Bounding H² instead of H: seven Pauli strings on five qubits

Each site has a spin ½ with Pauli matrices X, Y, Z, and a string is a product of these. Enclose the lowest eigenvalue E₀ of
  (a) H = 2Z₂ + Z₄ − 2Z₁Y₃ + 2X₂X₃ − 2Y₃Y₄ − Z₁X₂X₅ − 2Y₁X₃Y₅
  (b) H = −2Z₂ − 2Z₄ + 2Z₁Y₃ − 3X₂X₃ − 4Y₃Y₄ − 2Z₁X₂X₅ + 4Y₁X₃Y₅

Bounds are rounded outwards (lower ones down, upper ones up). Percentages come from the rounded numbers as printed.

(a) A sum Σ aP of mutually anticommuting strings squares to Σ a², so it is at least −√(Σ a²). Splitting the terms into such groups,
  2Z₂ − Z₁X₂X₅ ≥ −√(4 + 1) = −√5
  2X₂X₃ − 2Z₁Y₃ ≥ −√(4 + 4) = −2√2
  −2Y₃Y₄ − 2Y₁X₃Y₅ ≥ −√(4 + 4) = −2√2
  Z₄ ≥ −1
and E₀ ≥ −1 − 4√2 − √5 ≥ −8.8930.

In H², only commuting pairs leave cross terms:
  2(2Z₂)(Z₄) = 4Z₂Z₄
  2(2Z₂)(−2Z₁Y₃) = −8Z₁Z₂Y₃
  2(2Z₂)(−2Y₃Y₄) = −8Z₂Y₃Y₄
  2(2Z₂)(−2Y₁X₃Y₅) = −8Y₁Z₂X₃Y₅
  2(Z₄)(−2Z₁Y₃) = −4Z₁Y₃Z₄
  2(Z₄)(2X₂X₃) = 4X₂X₃Z₄
  2(Z₄)(−Z₁X₂X₅) = −2Z₁X₂Z₄X₅
  2(Z₄)(−2Y₁X₃Y₅) = −4Y₁X₃Z₄Y₅
  2(−2Z₁Y₃)(−2Y₃Y₄) = 8Z₁Y₄
  2(−2Z₁Y₃)(−Z₁X₂X₅) = 4X₂Y₃X₅
  2(−2Z₁Y₃)(−2Y₁X₃Y₅) = −8X₁Z₃Y₅
  2(2X₂X₃)(−Z₁X₂X₅) = −4Z₁X₃X₅
  2(2X₂X₃)(−2Y₁X₃Y₅) = −8Y₁X₂Y₅
  2(−2Y₃Y₄)(−Z₁X₂X₅) = 4Z₁X₂Y₃Y₄X₅
  2(−Z₁X₂X₅)(−2Y₁X₃Y₅) = 4X₁X₂X₃Z₅
So H² = 22 + 4Z₂Z₄ − 8Z₁Z₂Y₃ − 8Z₂Y₃Y₄ − 8Y₁Z₂X₃Y₅ − 4Z₁Y₃Z₄ + 4X₂X₃Z₄ − 2Z₁X₂Z₄X₅ − 4Y₁X₃Z₄Y₅ + 8Z₁Y₄ + 4X₂Y₃X₅ − 8X₁Z₃Y₅ − 4Z₁X₃X₅ − 8Y₁X₂Y₅ + 4Z₁X₂Y₃Y₄X₅ + 4X₁X₂X₃Z₅.

Grouping again,
  −8Z₁Z₂Y₃ + 4Z₁X₂Y₃Y₄X₅ + 4X₁X₂X₃Z₅ ≤ √(64 + 16 + 16) = 4√6
  4Z₂Z₄ − 2Z₁X₂Z₄X₅ ≤ √(16 + 4) = 2√5
  4X₂X₃Z₄ + 8Z₁Y₄ − 8X₁Z₃Y₅ ≤ √(16 + 64 + 64) = 12
  −4Z₁Y₃Z₄ − 4Z₁X₃X₅ ≤ √(16 + 16) = 4√2
  −8Z₂Y₃Y₄ + 4X₂Y₃X₅ − 8Y₁X₂Y₅ − 8Y₁Z₂X₃Y₅ ≤ √(64 + 16 + 64 + 64) = 4√13
  −4Y₁X₃Z₄Y₅ ≤ 4
Thus H² ≤ 38 + 4√2 + 2√5 + 4√6 + 4√13 and E₀ ≥ −8.5059.

For an upper bound, start from the uniform mixture with Z₁Y₃ = Z₁X₂X₅ = Y₁X₃Y₅ = 1, Z₄ = −1. With c = cos θ and s = sin θ, U = exp(iθG/2) has U†PU = cP + i·sPG if P anticommutes with G. Apply U in turn for
  G = Z₁Y₂X₅, c₁ = 3/5, s₁ = −4/5
  G = Y₃X₄, c₂ = 4/5, s₂ = −3/5
  G = Z₁X₂Z₃, c₃ = 12/13, s₃ = −5/13
Only products of the fixed strings have nonzero means in the starting state, so ⟨Z₂⟩ = s₁c₃ = −48/65, ⟨Z₄⟩ = −c₂ = −4/5, ⟨Z₁Y₃⟩ = c₃ = 12/13, ⟨X₂X₃⟩ = s₃ = −5/13, ⟨Y₃Y₄⟩ = −s₂c₃ = 36/65, ⟨Z₁X₂X₅⟩ = c₁ = 3/5, ⟨Y₁X₃Y₅⟩ = c₂ = 4/5. This gives ⟨H⟩ = 2·(−48/65) − 4/5 − 2·(12/13) + 2·(−5/13) − 2·(36/65) − 3/5 − 2·(4/5) = −41/5 = −8.2.

Hence −8.5059 ≤ E₀ ≤ −8.2, a gap of 3.7% of the trial energy's depth below the spectrum's mean (at 0). Numerically (uncertified) E₀ ≈ −8.3028, so the lower bound has 66% of the slack.

(b) Grouping the terms,
  −2Z₂ − 2Z₁X₂X₅ ≥ −√(4 + 4) = −2√2
  −3X₂X₃ + 2Z₁Y₃ ≥ −√(9 + 4) = −√13
  −4Y₃Y₄ + 4Y₁X₃Y₅ ≥ −√(16 + 16) = −4√2
  −2Z₄ ≥ −2
and E₀ ≥ −2 − 6√2 − √13 ≥ −14.0909.

The cross terms are
  2(−2Z₂)(−2Z₄) = 8Z₂Z₄
  2(−2Z₂)(2Z₁Y₃) = −8Z₁Z₂Y₃
  2(−2Z₂)(−4Y₃Y₄) = 16Z₂Y₃Y₄
  2(−2Z₂)(4Y₁X₃Y₅) = −16Y₁Z₂X₃Y₅
  2(−2Z₄)(2Z₁Y₃) = −8Z₁Y₃Z₄
  2(−2Z₄)(−3X₂X₃) = 12X₂X₃Z₄
  2(−2Z₄)(−2Z₁X₂X₅) = 8Z₁X₂Z₄X₅
  2(−2Z₄)(4Y₁X₃Y₅) = −16Y₁X₃Z₄Y₅
  2(2Z₁Y₃)(−4Y₃Y₄) = −16Z₁Y₄
  2(2Z₁Y₃)(−2Z₁X₂X₅) = −8X₂Y₃X₅
  2(2Z₁Y₃)(4Y₁X₃Y₅) = −16X₁Z₃Y₅
  2(−3X₂X₃)(−2Z₁X₂X₅) = 12Z₁X₃X₅
  2(−3X₂X₃)(4Y₁X₃Y₅) = −24Y₁X₂Y₅
  2(−4Y₃Y₄)(−2Z₁X₂X₅) = 16Z₁X₂Y₃Y₄X₅
  2(−2Z₁X₂X₅)(4Y₁X₃Y₅) = −16X₁X₂X₃Z₅
So H² = 57 + 8Z₂Z₄ − 8Z₁Z₂Y₃ + 16Z₂Y₃Y₄ − 16Y₁Z₂X₃Y₅ − 8Z₁Y₃Z₄ + 12X₂X₃Z₄ + 8Z₁X₂Z₄X₅ − 16Y₁X₃Z₄Y₅ − 16Z₁Y₄ − 8X₂Y₃X₅ − 16X₁Z₃Y₅ + 12Z₁X₃X₅ − 24Y₁X₂Y₅ + 16Z₁X₂Y₃Y₄X₅ − 16X₁X₂X₃Z₅.

Grouping again,
  −8Z₁Z₂Y₃ + 8Z₁X₂Z₄X₅ ≤ √(64 + 64) = 8√2
  8Z₂Z₄ − 16Z₁Y₄ − 16X₁X₂X₃Z₅ ≤ √(64 + 256 + 256) = 24
  12X₂X₃Z₄ − 8Z₁Y₃Z₄ ≤ √(144 + 64) = 4√13
  16Z₂Y₃Y₄ − 8X₂Y₃X₅ − 24Y₁X₂Y₅ − 16Y₁Z₂X₃Y₅ ≤ √(256 + 64 + 576 + 256) = 24√2
  12Z₁X₃X₅ + 16Z₁X₂Y₃Y₄X₅ − 16X₁Z₃Y₅ ≤ √(144 + 256 + 256) = 4√41
  −16Y₁X₃Z₄Y₅ ≤ 16
Thus H² ≤ 97 + 32√2 + 4√13 + 4√41 and E₀ ≥ −13.5015.

For an upper bound, start from the uniform mixture with Z₂ = Z₄ = 1, Z₁Y₃ = Y₁X₃Y₅ = −1. Apply U in turn for
  G = Y₃X₄, c₁ = 4/5, s₁ = 3/5
  G = Z₁Y₂X₅, c₂ = 21/29, s₂ = −20/29
  G = Z₁X₂Z₃, c₃ = 15/17, s₃ = −8/17
Then ⟨Z₂⟩ = c₂c₃ = 315/493, ⟨Z₄⟩ = c₁ = 4/5, ⟨Z₁Y₃⟩ = −c₃ = −15/17, ⟨X₂X₃⟩ = −s₃ = 8/17, ⟨Y₃Y₄⟩ = s₁c₃ = 9/17, ⟨Z₁X₂X₅⟩ = −s₂ = 20/29, ⟨Y₁X₃Y₅⟩ = −c₁ = −4/5. This gives ⟨H⟩ = −2·(315/493) − 2·(4/5) + 2·(−15/17) − 3·(8/17) − 4·(9/17) − 2·(20/29) + 4·(−4/5) ≤ −12.7513.

Hence −13.5015 ≤ E₀ ≤ −12.7513, a gap of 5.9% of the trial energy's depth below the spectrum's mean (at 0). Numerically E₀ ≈ −13.1061, so the lower bound has 53% of the slack.